Raising a lower bound a few operators at a time: 4 electrons in 4 orbitals of protonated hydrogen cyanide with its N–H4 bond stretched to 2.10 Å

Protonated hydrogen cyanide (CH₂N⁺, SMILES C#[NH+]), with its N–H4 bond stretched from 1.02 to 2.10 Å. Bond lengths in Å: C–N 1.13. We keep 4 electrons in 4 localized RHF/def2-SVP orbitals, and freeze the other 10. Filled in the mean field: 1 = sp(N), 2 = π(C–N). Empty: 3 = s(H4), 4 = π*(C–N).

Let a_p and b_p remove an up and a down electron from orbital p, and E_pq = a_p†a_q + b_p†b_q. Then H = Σ h_pq E_pq + ½ Σ (pq|rs) (E_pq E_rs − δ_qr E_ps) is defined by these rounded integrals, with h_pq = h_qp and (pq|rs) = (qp|rs) = (rs|pq). Any others are set to zero. That can drop small repulsion integrals, apart from their mean field, which we add to h. With that and the rounding, this H is only a model of the active space. Energies are in millihartree.
h11 = −2458, h22 = −2191, h33 = −1515, h44 = −1708, h13 = 313, h24 = 322
(11|11) = 670, (11|22) = 465, (11|33) = 388, (11|44) = 443, (22|22) = 551, (22|33) = 248, (22|44) = 531, (33|33) = 621, (33|44) = 236, (44|44) = 555
(12|12) = 37, (13|13) = 90, (14|14) = 43, (23|23) = 5, (24|24) = 152, (34|34) = 6
(11|13) = −127, (11|24) = −153, (22|13) = −99, (22|24) = −53, (33|13) = 80, (33|24) = −60, (44|13) = −96, (44|24) = −6
(12|14) = −37, (12|23) = −12, (12|34) = 13, (13|24) = 44, (14|23) = 12, (14|34) = −15, (23|34) = −5

E₀ is the lowest energy of this finite-basis H for N↑ = 2 up and N↓ = 2 down electrons. Write u_p = a_p†a_p and d_p = b_p†b_p for the occupations. ⟨H⟩ is linear in the moments, the expectation values of normal-ordered products, which make up the reduced density matrices (RDMs). As H is real, we can take the state to be real, so that a product and its adjoint have the same moment. We also average every state over exchanging up and down, so that ⟨d1⟩ = ⟨u1⟩ and so on. Minimizing ⟨H⟩ over all values of the moments that meet a chosen set of necessary conditions is a semidefinite program, and gives a lower bound (the variational 2-RDM method, or bootstrap).

The N-representability conditions that we impose are:
- Sum rules: ⟨(N↑ − 2)X⟩ = ⟨(N↓ − 2)X⟩ = 0, where X is 1, a_p†a_q or b_p†b_q.
- Box bounds: a product of occupations has a moment between 0 and 1, and any other moment is within ±0.5.
- ⟨A†A⟩ ≥ 0 for each single operator A that is a product of one or two creators or annihilators.
- The square O†O has ⟨O†O⟩ ≥ 0 for every real combination O of the operators in a chosen basis, so that their moment matrix ⟨A†B⟩ is positive semidefinite. It has a block for each way of changing N↑ and N↓, up to exchanging them: a†a (with b†b and 1), a†b, aa, ba, a†a†, a†b†, a and a†. Complete blocks give the P (pair), Q (hole pair) and G (particle–hole) conditions.

This H is small enough to diagonalize, so we do that first. To make a trial state, we take the main kets of the exact lowest state, and optimize and round their amplitudes. This trial state, which we don't normalize, gives an upper bound. In its kets, pq creates the singlet pair a_p†b_q† + a_q†b_p†, and pp creates a_p†b_p†.
ψ = 200|11 22⟩ − 32|11 44⟩ − 23|22 33⟩ + 15|13 22⟩ − 11|13 24⟩ − 6|14 23⟩ − 5|22 44⟩ + 3|24 33⟩ + 3|33 44⟩
Its energy is U ≈ −6334.124, and its correlation energy, counted from its first ket, is 43. The orbitals hold 1.95, 1.94, 0.05 and 0.06 electrons. By the gap we mean U minus the lower bound, and by a gain or loss a rise or fall of the lower bound. We also solve with complete blocks beforehand, and use that bound and E₀ to judge our progress and decide when to stop.

We start with these operators in the basis:
Complete blocks: a†b, ba, a†a†, a†b†
The bound is then −6398.2.

At each step we look for single operators or small groups that would rule out the current minimizer, and shortlist them, mainly by cheap estimates that use ψ. We try each candidate by solving again, and keep the one that raises the bound most per operator. Those that we show or work through are picked afterwards: the winner, and a sample that favours large gains and violations. Choices are made before rounding, and ties or very near ties are broken arbitrarily. Gains, losses and computed bounds follow from the rounded gaps, so a very small gain or loss shows as zero. Moments, matrix entries, weights and other diagnostics are each rounded from unrounded values, so they can disagree in the last digits, or show as zero when small. Numbers are computed in floating point unless they are called proved. Proved bounds are rounded outwards, and the windows between them come from the printed numbers, as do percentages. By the minimizer we mean the optimal moments, taken near their analytic centre if they aren't unique.

The dual solution is a certificate: it writes ⟨H⟩ as the bound plus nonnegative terms, such as weighted squares. A term's slack is its value in ψ, so the slacks add up to the gap and show where the bound, or ψ, falls short. In a tight certificate, an operator's square can therefore have a large weight only if the operator nearly annihilates ψ. A certificate's split into squares isn't unique, so squares that we quote in different places can come from different splits. If a square averages to −v at the minimizer, forcing it up to zero should raise the bound by about kv²/2, where k is its stiffness. A new operator often gains more than that, since it allows other squares too. One extra solve gives the stiffness of every square: 1/k = gᵀ(∇²Φ)⁻¹g, where g is the gradient of that average with respect to the independent moments, and Φ = −μ Σ log det is the interior-point solver's barrier, summed over the blocks and scalar inequalities, at the central path's point with μ = gap/200.

Step 1. The gap is 64.1. We try 9 candidates, and show 2.
Terms with most slack, taking at most one from each block: the square of a1†a2† − 0.3 a2†a3† + 0.26 a3†a4† − 0.12 a1†a4† with weight 239 has 15; the square of a1†b4 + 0.27 a1†b2 − 0.23 a3†b2 + 0.18 a3†b4 + … with weight 213 has 8; the square of b4a4 + 0.27 b2a2 − 0.18 b3a3 + 0.17 b4a2 + … with weight 381 has 5.
(a) The minimizer has ⟨a1†b2†b4a3⟩ = −0.25 (−0.05 in ψ; coefficient 176 in ⟨H⟩, counting every term with this moment), ⟨a2†b2†b4a4⟩ = −0.25 (−0.15 in ψ; coefficient 304 in ⟨H⟩), ⟨u1⟩ = 0.90, ⟨u2⟩ = 0.93, ⟨u4⟩ = 0.069, ⟨u1u3⟩ = 0, ⟨u2u4⟩ = 0 and ⟨a1†a4†a3a2⟩ = −0.01. For O = a2†a4 + 0.3 b3†b1 + 0.3 b4†b2,
⟨O†O⟩ = [⟨u4⟩ − ⟨u2u4⟩] + 0.09[⟨u1⟩ − ⟨u1u3⟩] + 0.09[⟨u2⟩ − ⟨u2u4⟩] + 0.6⟨a1†b2†b4a3⟩ + 0.6⟨a2†b2†b4a4⟩ − 0.18⟨a1†a4†a3a2⟩ = 0.069 + 0.081 + 0.084 − 0.150 − 0.150 + 0.002 = −0.064, against 0.083 in ψ.
Adding a2†a4, b3†b1 and b4†b2 would give the enlarged matrix the lowest eigenvalue −0.057, whose eigenvector's square has stiffness 7100, which suggests a gain of 12. They gain 16.6.
(b) The minimizer has ⟨a1†a2†a4a3⟩ = −0.25 (−0.02 in ψ; coefficient 128 in ⟨H⟩) and ⟨a1†b4†b2a3⟩ = 0.01. For O = a2†a4 + 0.3 a3†a1 + 0.3 b4†b2,
⟨O†O⟩ = [⟨u4⟩ − ⟨u2u4⟩] + 0.09[⟨u1⟩ − ⟨u1u3⟩] + 0.09[⟨u2⟩ − ⟨u2u4⟩] + 0.6⟨a1†a2†a4a3⟩ + 0.6⟨a2†b2†b4a4⟩ + 0.18⟨a1†b4†b2a3⟩ = 0.069 + 0.081 + 0.084 − 0.150 − 0.150 + 0.002 = −0.064, against 0.10 in ψ.
Adding a2†a4, a3†a1 and b4†b2 would give eigenvalue −0.058 and stiffness 7600, so we expect 13. They gain 14.5.
We keep a2†a4, b3†b1 and b4†b2. The new certificate has b3†b1 in the square of a2†a4 + 0.21 b4†b2 + 0.17 b3†b1, with weight 360, and its cross terms with b3†b1 supply 124 of the coefficient 176 of ⟨a1†b2†b4a3⟩ in ⟨H⟩.

Step 2. The gap is 47.5. We try 20 candidates, and show 7.
Terms with most slack: the square of a1†a2† + 0.27 a3†a4† − 0.2 a2†a3† − 0.05 a1†a4† with weight 241 has 15; the square of a2†a4 + 0.21 b4†b2 + 0.17 b3†b1 with weight 360 has 7; the square of a2†b3 − 0.73 a4†b3 − 0.72 a3†b4 − 0.37 a1†b4 + … with weight 138 has 5.
(a) The minimizer has ⟨a1†a2†a4a3⟩ = −0.25 (−0.02 in ψ; coefficient 128 in ⟨H⟩), ⟨a1†b2†b4a3⟩ = −0.16 (−0.05 in ψ; coefficient 176 in ⟨H⟩), ⟨u1⟩ = 0.91, ⟨u4⟩ = 0.07, ⟨u1u3⟩ = 0, ⟨u2u4⟩ = 0, ⟨a1†b3†b1a3⟩ = 0.04 and ⟨a2†b4†b2a4⟩ = −0.02. For O = a2†a4 + b2†b4 + 0.4 a3†a1 + 0.4 b3†b1,
⟨O†O⟩ = 2[⟨u4⟩ − ⟨u2u4⟩] + 0.32[⟨u1⟩ − ⟨u1u3⟩] + 2⟨a2†b4†b2a4⟩ + 1.6⟨a1†a2†a4a3⟩ + 1.6⟨a1†b2†b4a3⟩ + 0.32⟨a1†b3†b1a3⟩ = 0.14 + 0.29 − 0.04 − 0.40 − 0.26 + 0.01 = −0.26, against 0.26 in ψ.
Adding a3†a1 and b2†b4 would give eigenvalue −0.13 and stiffness 1800, so we expect 15. They gain 24.3, and separately they gain 17.4 and 12.7.
(b) The minimizer has ⟨a1†a2†a4a3⟩ = −0.247 (−0.02 in ψ; coefficient 128 in ⟨H⟩), ⟨u2⟩ = 0.93, ⟨u4⟩ = 0.069, ⟨u2u4⟩ = 0, ⟨a1†b4†b2a3⟩ = −0.02 and ⟨a2†b2†b4a4⟩ = −0.20. For O = a2†a4 + 0.3 a3†a1 + 0.2 b4†b2,
⟨O†O⟩ = [⟨u4⟩ − ⟨u2u4⟩] + 0.09[⟨u1⟩ − ⟨u1u3⟩] + 0.04[⟨u2⟩ − ⟨u2u4⟩] + 0.6⟨a1†a2†a4a3⟩ + 0.4⟨a2†b2†b4a4⟩ + 0.12⟨a1†b4†b2a3⟩ = 0.069 + 0.082 + 0.037 − 0.148 − 0.080 − 0.002 = −0.042, against 0.081 in ψ.
Adding a3†a1 would give eigenvalue −0.058 and stiffness 12000, so we expect 20. It gains 17.4.
Gains from other candidates: a1†a3 → 9.2; a3†a1 and b1†b3 → 23.9; u3 → 10.5; b1†b3 → 9.8; b2†b4 → 12.7.
We keep a3†a1, which moves an electron from sp(N) to s(H4). The new certificate has a3†a1 in the square of a2†a4 + 0.19 b4†b2 + 0.15 b3†b1 + 0.12 a3†a1, with weight 444, and its cross terms with a3†a1 supply 110 of the coefficient 128 of ⟨a1†a2†a4a3⟩ in ⟨H⟩.

Step 3. The gap is 30.1. We try 22 candidates.
Terms with most slack: the square of a2†a4 + 0.19 b4†b2 + 0.15 b3†b1 + 0.12 a3†a1 with weight 444 has 10; the square of a1†a4† − 0.63 a2†a3† − 0.57 a1†a2† + 0.09 a3†a4† with weight 93 has 4.2.
As a check, we then solve for each operator not yet in block a†a, with these gains: the constant → 0.5; u1 → 1.5; a1†a2 → 0.0; a1†a3 → 6.3; a1†a4 → 0.0; a2†a1 → 0.0; u2 → 0.4; a2†a3 → 0.0; a3†a2 → 0.0; u3 → 3.0; a3†a4 → 0.0; a4†a1 → 0.0; a4†a2 → 0.1; a4†a3 → 0.0; u4 → 0.0; d1 → 1.3; b1†b2 → 0.0; b1†b3 → 6.5; b1†b4 → 0.0; b2†b1 → 0.0; d2 → 0.4; b2†b3 → 0.0; b2†b4 → 6.9; b3†b2 → 0.0; d3 → 2.6; b3†b4 → 0.0; b4†b1 → 0.0; b4†b3 → 0.0; d4 → 0.1.
The best of these is also the best of our candidates. We keep b2†b4, which moves an electron from π*(C–N) to π(C–N). Since b2†b4 puts an electron into the nearly full π(C–N), it nearly annihilates ψ, and its square averages to only 0.028 there. The new certificate has b2†b4 in the square of a2†a4 + 0.27 b2†b4 + 0.21 b4†b2 + 0.12 b3†b1 + …, with weight 504, and its cross terms with b2†b4 supply 271 of the coefficient 304 of ⟨a2†b4†b2a4⟩ in ⟨H⟩.

Step 4. The gap is 23.22. We try 17 candidates, and show 6.
The minimizer has ⟨a1†b4†b2a3⟩ = −0.015 (0.006 in ψ; coefficient 176 in ⟨H⟩) and ⟨u1a2†a4⟩ = 0.05 (0.00 in ψ; coefficient −464 in ⟨H⟩). For A = b2†b4, B = a1†a3, C = a4†a2 and D = d1,
⟨A†A⟩ = ⟨u4⟩ − ⟨u2u4⟩ = 0.0555
⟨A†B⟩ = ⟨a1†b4†b2a3⟩ = −0.0151, ⟨B†B⟩ = ⟨u3⟩ − ⟨u1u3⟩ = 0.075
⟨A†C⟩ = ⟨a2†b2†b4a4⟩ = −0.191, ⟨B†C⟩ = ⟨a1†a2†a4a3⟩ = −0.063, ⟨C†C⟩ = ⟨u2⟩ − ⟨u2u4⟩ = 0.94
⟨A†D⟩ = ⟨u1a2†a4⟩ = 0.047, ⟨B†D⟩ = ⟨d1a1†a3⟩ = 0.145, ⟨C†D⟩ = ⟨d1a2†a4⟩ = 0.043, ⟨D†D⟩ = ⟨u1⟩ = 0.92
So O = A + 0.6B + 0.25C − 0.2D has ⟨O†O⟩ = −0.012, against 0.045 in ψ.
Adding a1†a3, a4†a2 and d1 would give eigenvalue −0.092 and stiffness 3000, so we expect 13. They gain 12.80, and separately they gain 5.20, 3.08 and 1.03.
Other candidates:
add | lowest eigenvector of the enlarged matrix | eigenvalue −v | eigenvector's square in ψ | k | kv²/2 | gain
u1 | 0.9 a2†a4 + 0.3 b2†b4 + 0.2 b4†b2 − 0.09 u1 + … | −0.0070 | 0.021 | 21000 | 0.51 | 1.17
a1†a3 | 0.7 a2†a4 + 0.6 a1†a3 + 0.2 b2†b4 + 0.2 b4†b2 + … | −0.055 | 0.017 | 3400 | 5.1 | 5.20
a4†a2, b1†b3 | 0.6 b2†b4 + 0.6 b1†b3 + 0.4 a2†a4 + 0.2 a3†a1 + … | −0.067 | 0.018 | 3700 | 8.3 | 8.97
d1 | 0.9 a2†a4 + 0.3 b2†b4 + 0.2 b4†b2 − 0.08 d1 + … | −0.0063 | 0.020 | 22000 | 0.44 | 1.03
b1†b3 | 0.6 a2†a4 + 0.6 b1†b3 + 0.4 b2†b4 + 0.2 a3†a1 + … | −0.040 | 0.025 | 3900 | 3.1 | 4.08
We keep a1†a3, which moves an electron from s(H4) to sp(N). Since a1†a3 takes an electron from the nearly empty s(H4), it nearly annihilates ψ, and its square averages to only 0.022 there. The new certificate has a1†a3 in the square of a2†a4 + 0.29 b2†b4 + 0.19 b4†b2 + 0.09 a1†a3 + …, with weight 501, and its cross terms with a1†a3 supply −91 of the coefficient −124 of ⟨a1†a4†a3a2⟩ in ⟨H⟩.

Step 5. The gap is 18.02. We try 20 candidates, and show 9.
The minimizer has ⟨a1†a2†a4a3⟩ = −0.08 (−0.02 in ψ; coefficient 128 in ⟨H⟩) and ⟨a1†b4†b2a3⟩ = −0.006 (0.006 in ψ; coefficient 176 in ⟨H⟩). For A = a2†a4, B = b1†b3, C = b4†b2 and D = a3†a1,
⟨A†A⟩ = ⟨u4⟩ − ⟨u2u4⟩ = 0.048
⟨A†B⟩ = ⟨a1†b4†b2a3⟩ = −0.006, ⟨B†B⟩ = ⟨u3⟩ − ⟨u1u3⟩ = 0.063
⟨A†C⟩ = ⟨a2†b2†b4a4⟩ = −0.182, ⟨B†C⟩ = ⟨a1†a2†a4a3⟩ = −0.083, ⟨C†C⟩ = ⟨u2⟩ − ⟨u2u4⟩ = 0.95
⟨A†D⟩ = ⟨a1†a2†a4a3⟩ = −0.083, ⟨B†D⟩ = ⟨a1†b1†b3a3⟩ = −0.171, ⟨C†D⟩ = ⟨a1†b4†b2a3⟩ = −0.01, ⟨D†D⟩ = ⟨u1⟩ − ⟨u1u3⟩ = 0.94
So O = A + 0.8B + 0.3C + 0.2D has ⟨O†O⟩ = −0.036, against 0.032 in ψ.
Adding b1†b3 would give eigenvalue −0.026 and stiffness 2300, so we expect 0.78. It gains 1.90.
Gains from other candidates: the constant → 1.24; u1 and a4†a2 → 7.58; u1 and b1†b3 → 5.79; u3 → 4.28; a4†a2 → 3.77; a4†a2 and d1 → 7.60; a4†a2, d1 and b1†b3 → 7.67; d3 → 3.33.
We keep u3, which counts the up electrons in s(H4).

Step 6. The gap is 13.74. We try 18 candidates, and show 8.
Slack in each block or other part of the certificate, leaving out any that rounds to zero: box bounds 0.3, single operators 0.5, a†a 4.4, a†b 1.3, ba 3.2, a†a† 0.4, a†b† 3.6.
(a) The minimizer has ⟨a1†a2†a4a3⟩ = −0.09 (−0.02 in ψ; coefficient 128 in ⟨H⟩). For A = b2†b4, B = a1†a3, C = a4†a2 and D = b3†b1,
⟨A†A⟩ = ⟨u4⟩ − ⟨u2u4⟩ = 0.046
⟨A†B⟩ = ⟨a1†b4†b2a3⟩ = −0.001, ⟨B†B⟩ = ⟨u3⟩ − ⟨u1u3⟩ = 0.039
⟨A†C⟩ = ⟨a2†b2†b4a4⟩ = −0.175, ⟨B†C⟩ = ⟨a1†a2†a4a3⟩ = −0.090, ⟨C†C⟩ = ⟨u2⟩ − ⟨u2u4⟩ = 0.95
⟨A†D⟩ = ⟨a1†a2†a4a3⟩ = −0.090, ⟨B†D⟩ = ⟨a1†b1†b3a3⟩ = −0.136, ⟨C†D⟩ = ⟨a1†b4†b2a3⟩ = 0.00, ⟨D†D⟩ = ⟨u1⟩ − ⟨u1u3⟩ = 0.96
So O = A + 0.9B + 0.3C + 0.2D has ⟨O†O⟩ = −0.039, against 0.032 in ψ.
Adding a4†a2 would give eigenvalue −0.025 and stiffness 4400, so we expect 1.4. It gains 3.57.
(b) The minimizer has ⟨a1†a2†a4a3⟩ = −0.09 (−0.02 in ψ; coefficient 128 in ⟨H⟩) and ⟨a1†b2†b3a4⟩ = −0.07 (−0.03 in ψ; coefficient 48 in ⟨H⟩). For A = a2†a3, B = b2†b3 and C = a4†a1,
⟨A†A⟩ = ⟨u3⟩ − ⟨u2u3⟩ = 0.011
⟨A†B⟩ = ⟨a2†b3†b2a3⟩ = 0.005, ⟨B†B⟩ = ⟨u3⟩ − ⟨u2u3⟩ = 0.011
⟨A†C⟩ = −⟨a1†a2†a4a3⟩ = 0.090, ⟨B†C⟩ = ⟨a1†b2†b3a4⟩ = −0.071, ⟨C†C⟩ = ⟨u1⟩ − ⟨u1u4⟩ = 0.93
So O = A − 0.9B − 0.2C has ⟨O†O⟩ = −0.013, against 0.024 in ψ.
Adding a2†a3, a4†a1 and b2†b3 would give eigenvalue −0.0082 and stiffness 1900, so we expect 0.06. They gain 0.07, though none of them helps alone.
Gains from other candidates: u1 and a4†a2 → 6.37; u2 → 1.75; a4†a2 and d1 → 6.41; d1 → 1.86; b1†b3 → 2.50; d3 → 0.22.
We keep a4†a2, which moves an electron from π(C–N) to π*(C–N). To see why b2†b4 and a4†a2 go together, note that b2†b4|11 44⟩ = a4†a2|11 22⟩. These kets have amplitudes −32 and 200 in ψ, so they cancel in b2†b4 + 0.16 a4†a2. Its square averages to 0.0040 in ψ, against 0.028 for b2†b4 alone. The new certificate has a4†a2 in the square of b2†b4 + 0.97 a2†a4 + 0.43 u3 + 0.19 a4†a2 + …, with weight 187, and its cross terms with a4†a2 supply 69 of the coefficient 304 of ⟨a2†b2†b4a4⟩ in ⟨H⟩.

Step 7. The gap is 10.17. We try 10 candidates, and show 7.
Slack by part: box bounds 0.2, single operators 0.4, a†a 2.0, a†b 1.4, ba 2.5, a†a† 0.3, a†b† 3.4.
Terms with most slack: the square of a2†a4 + 0.82 b2†b4 + 0.41 u3 + 0.29 a1†a3 + … with weight 259 has 1.8; the square of a2†b2† + 0.76 a1†b3† + 0.76 a3†b1† + 0.46 a2†b4† + … with weight 56 has 1.4.
The minimizer has ⟨a1†b1†b3a3⟩ = −0.136 (−0.111 in ψ; coefficient 180 in ⟨H⟩) and ⟨a1†b2†b4a3⟩ = −0.09 (−0.05 in ψ; coefficient 176 in ⟨H⟩). For A = a1†a3, B = b3†b1, C = d2 and D = b4†b2,
⟨A†A⟩ = ⟨u3⟩ − ⟨u1u3⟩ = 0.0354
⟨A†B⟩ = ⟨a1†b1†b3a3⟩ = −0.1363, ⟨B†B⟩ = ⟨u1⟩ − ⟨u1u3⟩ = 0.96
⟨A†C⟩ = ⟨d2a1†a3⟩ = 0.093, ⟨B†C⟩ = ⟨u2a1†a3⟩ = 0.099, ⟨C†C⟩ = ⟨u2⟩ = 0.96
⟨A†D⟩ = ⟨a1†b2†b4a3⟩ = −0.090, ⟨B†D⟩ = −⟨a1†a4†a3a2⟩ = 0.029, ⟨C†D⟩ = 0, ⟨D†D⟩ = ⟨u2⟩ − ⟨u2u4⟩ = 0.96
So O = A + 0.15B − 0.1C + 0.1D has ⟨O†O⟩ = −0.0034, against 0.0059 in ψ.
Adding d2 would give eigenvalue −0.022 and stiffness 6300, so we expect 1.5. It gains 2.64.
Gains from other candidates: the constant → 2.75; u1 → 2.80; u2 → 2.96; u4 → 0.33; d1 → 2.84; b1†b3 → 0.31.
We keep u2, which counts the up electrons in π(C–N).

Step 8. The gap is 7.21. We try 12 candidates, and show 7.
Terms with most slack: the square of a2†a4 + 0.91 b2†b4 + 0.74 a1†a3 + 0.47 u3 + … with weight 180 has 1.3; the square of a1†b2† + a2†b1† − 0.77 a1†b4† − 0.77 a4†b1† + … with weight 49 has 1.0.
add | eigenvector | −v | in ψ | k | kv²/2 | gain
u4, d1 | 0.5 u2 − 0.5 d1 − 0.4 u3 + 0.4 b2†b4 + … | −0.0060 | 0.0045 | 22000 | 0.40 | 0.71
d1 | 0.5 u2 − 0.5 d1 + 0.5 b2†b4 − 0.5 u3 + … | −0.0030 | 0.0093 | 16000 | 0.07 | 0.17
d1, d4 | 0.5 u2 − 0.5 u3 − 0.5 d1 + 0.5 d4 + … | −0.018 | 0.0024 | 5500 | 0.89 | 1.35
b1†b3 | 0.7 b1†b3 + 0.5 a1†a3 + 0.4 a2†a4 + 0.3 u3 + … | −0.0017 | 0.0032 | 45000 | 0.07 | 0.23
d2 | 0.7 a1†a3 + 0.4 b2†b4 − 0.3 u2 + 0.3 d2 + … | −0.0013 | 0.0031 | 40000 | 0.03 | 0.20
d3 | 0.7 a1†a3 + 0.6 b2†b4 + 0.3 d3 − 0.3 a2†a4 + … | −0.0013 | 0.0019 | 49000 | 0.04 | 0.11
d4 | 0.6 a1†a3 + 0.5 a2†a4 + 0.4 b2†b4 − 0.2 d4 + … | −0.0013 | 0.0045 | 98000 | 0.08 | 0.22
We keep d1 and d4. Note that u2|11 22⟩ = d1|11 22⟩. So this ket of ψ is annihilated by u2 − d1. Its square averages to 0.044 in ψ, against 1.0 for u2 alone. The new certificate has d1 in the square of b2†b4 + 0.93 a2†a4 − 0.63 d1 + 0.62 u2 + 0.15 b4†b2 + …, with weight 111, and its cross terms with d1 supply −160 of the coefficient −464 of ⟨u1a2†a4⟩ in ⟨H⟩.

Step 9. The gap is 5.86. We try 7 candidates, and show 6.
Slack by part: box bounds 0.2, single operators 0.4, a†a 1.3, a†b 0.7, ba 1.3, a†a† 0.7, a†b† 1.3.
Gains from some candidates: the constant → 0.12; u1 → 0.05; u4 → 0.16; b1†b3 → 0.27; d2 → 0.35; d3 → 0.46.
We keep d3, which counts the down electrons in s(H4).

Step 10. The gap is 5.40. We try 6 candidates, and show 5.
Terms with most slack: the square of a2†a4 + 0.75 b2†b4 − 0.51 d1 + 0.46 u2 + … with weight 222 has 0.9; the square of a1†a4† + 0.77 a2†a3† − 0.3 a1†a2† + 0.07 a3†a4† with weight 62 has 0.6.
add | eigenvector | −v | in ψ | k | kv²/2 | gain
1 | 0.6 d1 + 0.5 d3 + 0.4 a1†a3 − 0.4 + … | −0.00092 | 0.0012 | 1100000 | 0.47 | 0.55
u1 | 0.7 d1 + 0.4 d3 − 0.4 u2 − 0.3 u1 + … | −0.00077 | 0.0019 | 100000 | 0.03 | 0.13
u4 | 0.5 a1†a3 + 0.5 d3 − 0.4 u2 − 0.4 u4 + … | −0.0012 | 0.00070 | 180000 | 0.13 | 0.27
b1†b3 | 0.7 b1†b3 + 0.5 a1†a3 − 0.3 u2 + 0.2 u3 + … | −0.0025 | 0.0016 | 34000 | 0.11 | 0.32
d2 | 0.5 d1 − 0.5 d4 + 0.4 a1†a3 − 0.3 d2 + … | −0.0016 | 0.0019 | 280000 | 0.36 | 0.55
We keep the constant.

Step 11. The gap is 4.85. We try 5 candidates, and show 3.
add | eigenvector | −v | in ψ | k | kv²/2 | gain
u1 | 0.5 d1 − 0.5 u1 − 0.4 d4 − 0.3 u2 + … | −0.0014 | 0.0015 | 39000 | 0.04 | 0.12
u4 | 0.5 u4 − 0.5 d4 − 0.5 a1†a3 − 0.3 + … | −0.0015 | 0.0013 | 35000 | 0.04 | 0.12
b1†b3 | 0.7 b1†b3 + 0.6 a1†a3 + 0.2 d3 + 0.2 u3 + … | −0.0025 | 0.0014 | 20000 | 0.06 | 0.27
We keep b1†b3, which moves an electron from s(H4) to sp(N).

Step 12. The gap is 4.58. We try 3 candidates.
The minimizer has ⟨a1†b4†b3a2⟩ = −0.014 (−0.008 in ψ; coefficient 52 in ⟨H⟩) and ⟨a1†a4†a3a2⟩ = −0.019 (−0.014 in ψ; coefficient −124 in ⟨H⟩). For A = a1†a2, B = a3†a4, C = b1†b2 and D = b3†b4,
⟨A†A⟩ = ⟨u2⟩ − ⟨u1u2⟩ = 0.020
⟨A†B⟩ = ⟨a1†a4†a3a2⟩ = −0.019, ⟨B†B⟩ = ⟨u4⟩ − ⟨u3u4⟩ = 0.024
⟨A†C⟩ = ⟨a1†b2†b1a2⟩ = 0.004, ⟨B†C⟩ = ⟨a1†b4†b3a2⟩ = −0.014, ⟨C†C⟩ = ⟨u2⟩ − ⟨u1u2⟩ = 0.020
⟨A†D⟩ = ⟨a1†b4†b3a2⟩ = −0.014, ⟨B†D⟩ = ⟨a3†b4†b3a4⟩ = 0.003, ⟨C†D⟩ = ⟨a1†a4†a3a2⟩ = −0.019, ⟨D†D⟩ = ⟨u4⟩ − ⟨u3u4⟩ = 0.024
So O = A + B + C + D has ⟨O†O⟩ = −0.030, against 0.026 in ψ.
Adding a1†a2, a3†a4, b1†b2 and b3†b4 would give eigenvalue −0.0070 and stiffness 24000, so we expect 0.59. They gain 0.50.
Gains from other candidates: u1 → 0.02; u4 → 0.02.
We keep a1†a2, a3†a4, b1†b2 and b3†b4.

Step 13. The gap is 4.08. We try 20 candidates.
As a check, we then solve for each operator not yet in block a†a, with these gains: u1 → 0.04; a1†a4 → 0.04; a2†a1 → 0.03; a2†a3 → 0.03; a3†a2 → 0.22; a4†a1 → 0.00; a4†a3 → 0.01; u4 → 0.04; b1†b4 → 0.04; b2†b1 → 0.03; d2 → 0.00; b2†b3 → 0.03; b3†b2 → 0.22; b4†b1 → 0.00; b4†b3 → 0.01.
The best of these is also the best of our candidates. We keep a3†a2, which moves an electron from π(C–N) to s(H4).

Step 14. The gap is 3.86. We try 19 candidates, and show 6.
Terms with most slack: the square of d1 + 0.72 d3 − 0.4 u2 − 0.66 + … with weight 294 has 0.8; the square of a4†b4 − 0.47 a1†b1 + 0.27 a3†b3 − 0.27 a2†b4 + … with weight 154 has 0.5.
add | eigenvector | −v | in ψ | k | kv²/2 | gain
a1†a4, a2†a3, b2†b3 | 0.6 b2†b3 + 0.5 a1†a4 + 0.4 a2†a3 − 0.3 b1†b2 + … | −0.0045 | 0.0013 | 15000 | 0.15 | 0.18
a1†a4, b2†b3 | 0.7 a1†a4 + 0.5 b2†b3 − 0.3 b1†b2 − 0.3 a3†a4 + … | −0.0027 | 0.0018 | 29000 | 0.11 | 0.11
a2†a3, b1†b4, b2†b3 | 0.6 a2†a3 + 0.5 b1†b4 + 0.5 b2†b3 − 0.2 a1†a2 + … | −0.0042 | 0.0014 | 13000 | 0.11 | 0.16
a4†a1, b1†b4 | b1†b4 + 0.2 b1†b2 + 0.07 b3†b4 + 0.06 a4†a1 + … | −0.0025 | 0.0016 | 42000 | 0.13 | 0.16
b2†b1 | 0.7 a1†a2 + 0.5 a3†a4 + 0.4 b3†b4 − 0.1 b2†b1 + … | −0.00048 | 0.0046 | 300000 | 0.03 | 0.04
b3†b2 | 0.5 a1†a2 + 0.5 b1†b2 + 0.5 a3†a4 + 0.04 b3†b2 + … | −0.0014 | 0.0034 | 380000 | 0.37 | 0.14
We keep b3†b2, which moves an electron from π(C–N) to s(H4). The new certificate has b3†b2 in the square of a1†a2 + b1†b2 + 0.85 a3†a4 + 0.08 b3†b2 + …, with weight 34.

With 20 operators added, the bound is −6337.84 and the gap is 3.72. We stop here to keep the program small.

To judge what completing one block would gain, we can add up kv²/2 over the negative eigenvectors that it would have at the last minimizer:
block | lowest eigenvalue | Σ kv²/2 | gain
a†a | −0.0086 | 0.46 | 0.94
aa | 0 | 0 | 0.00
Completing every block, which gives all of P, Q and G, would leave a gap of 2.783. Adding the T1 and T2 conditions as well, ⟨O†O + OO†⟩ ≥ 0 for every cubic O, would leave 0.187.

Call an orbital full if it holds over 1.5 electrons in ψ, empty if under 0.5, and otherwise half-full. This is what the bound loses when a whole class of operators is taken out of the basis, leaving aside the constant and any linear operators:
takes electrons from | puts them into | operators | loss
full | full | 8 | 3.57
empty | full | 8 | 59.8
full | empty | 10 | 51.3
empty | empty | 9 | 3.36
full, full | – | 4 | 4.67
empty, full | – | 8 | 1.83
empty, empty | – | 4 | 8.60
– | full, full | 5 | 3.15
– | empty, full | 12 | 2.93
– | empty, empty | 5 | 1.78

The sum-of-squares certificate for the conditions that we chose, rounded to rational numbers and verified in exact arithmetic, proves E₀ ≥ −6337.84. These are some of its main squares:
weight | operator | slack
420 | b3a3 + 0.21 b3a1 + 0.21 b1a3 + 0.09 b1a1 + … | 0.02
325 | b4a4 + 0.16 b2a2 + 0.07 b4a2 + 0.07 b2a4 + … | 0.41
295 | d1 + 0.66 d3 − 0.4 u2 − 0.65 + … | 0.77
287 | a1†b1† − 0.25 a1†b3† − 0.25 a3†b1† − 0.13 a2†b4† + … | 0.28
172 | a2†a4 + 0.96 b2†b4 + 0.5 a1†a3 + 0.42 b1†b3 + … | 0.68
67 | a2†b4 + 0.48 a3†b3 − 0.42 a2†b2 + 0.19 a1†b3 + … | 0.18
Note that b3a3|22 33⟩ = b1a1|11 22⟩. These kets have amplitudes −23 and 200 in ψ, so they cancel in b3a3 + 0.12 b1a1. Its square averages to 0.00046 in ψ, against 0.013 for b3a3 alone.

With the trial state, we have proved −6337.84 ≤ E₀ ≤ −6334.12, a window of 3.72, or 8.7% of ψ's correlation energy. Our earlier diagonalization gave E₀ ≈ −6334.25, so the lower bound is off by 3.59 and the upper by 0.13.